Temple and Schur bounds for Cu₂Ni₂ as a square with coupled diagonals

Sites 1, 3 are Cu²⁺ (s = 1/2); sites 2, 4 are Ni²⁺ (s = 1). H = Σ J Sᵢ·Sⱼ over 6 bonds (model values, cm⁻¹):
J = 80 on 1–2
J = 60 on 1–4, 2–3, 3–4
J = 40 on 1–3
J = −6 on 2–4
Bound E(S), the lowest energy of total spin S, and find the ground state's spin.

Bounds are rounded outwards (lower ones down, upper ones up), and the squared elements w and the terms of Schur's sum are rounded up. Errors and differences come from the printed numbers.

With S(…) summing spins, H is H₀ = 40 S₁·S₃ − 6 S₂·S₄ + 60 S(1,3)·S(2,4) plus V = 20 S₁·S₂. If S(1,3) and S(2,4) have spins a and b, H₀ has Kambe's levels ε = −10 a(a+1) − 33 b(b+1) + 30 S(S+1) − 18. Also 20 S₁·S₂ ≥ −20×(1/2)×(1 + 1) = −20.

By Weyl, a sector's nth level is at least its nth ε − 20; ρ is this bound for n = 2. Its first Kambe state has ⟨H⟩ = η ≥ E, where each bond of V adds J × projection factors × the dot product of the groups it joins. V's squared elements w to other states follow from 6j symbols, and only nonzero ones are listed. Temple gives E ≥ η − Σw/(ρ − η) if η < ρ. The Schur complement gives E ≥ L if L < ρ and Σ w/(ε − 20 − L) ≤ η − L.

S = 1, 4 multiplets: (a, b) = (1, 2) at ε = −176, (1, 1) at −44, (0, 1) at −24, (1, 0) at 22.
  η = −176 + 20×(1/2)×(1/2)×(−3) = −191, and ρ = −64.
  To (1, 1) at −44: w = 20²×5/48 < 41.67
  To (0, 1) at −24: w = 20²×5/24 < 83.34
  Temple: E ≥ −191 − 125.01/127 ≥ −191.985.
  Schur: L = −191.89 works, as 41.67/127.89 + 83.34/147.89 ≤ 0.3259 + 0.5636 = 0.8895 ≤ 0.89.

S = 0, 2 multiplets: (a, b) = (1, 1) at ε = −104, (0, 0) at −18.
  η = −104 + 20×(1/2)×(1/2)×(−2) = −114, and ρ = −38.
  To (0, 0) at −18: w = 20²×1/2 = 200
  Temple: E ≥ −114 − 200/76 ≥ −116.632.
  Schur: L = −116.547 works, as 200/78.547 ≤ 2.5463 ≤ 2.547.

Diagonalization certifies −191.75543 ≤ E(1) ≤ −191.75542. Errors from that upper end, relative to η − E ≈ −191 + 191.75542 = 0.75542, with Schur and Ritz keeping the lowest Kambe states exactly:
  Weyl: ≥ −196 (562%)
  Temple: ≥ −191.985 (30%)
  1 state: ≥ −191.89 (18%), ≤ −191 (100%)
  2 states: ≥ −191.820 (8.5%), ≤ −191.292 (61%)
  3 states: ≥ −191.75543 (<0.01%), ≤ −191.75540 (<0.01%)
Second-order perturbation theory, −191 − 41.67/132 − 83.34/152 ≈ −191.864, is too low by 14% of η − E.

For other spins Weyl gives E(2) ≥ −76 from (1, 2), E(3) ≥ 104 from (1, 2). So S = 1 is lowest, by between −116.547 + 191.75542 = 75.20842 and −114 + 191.75543 = 77.75543 cm⁻¹.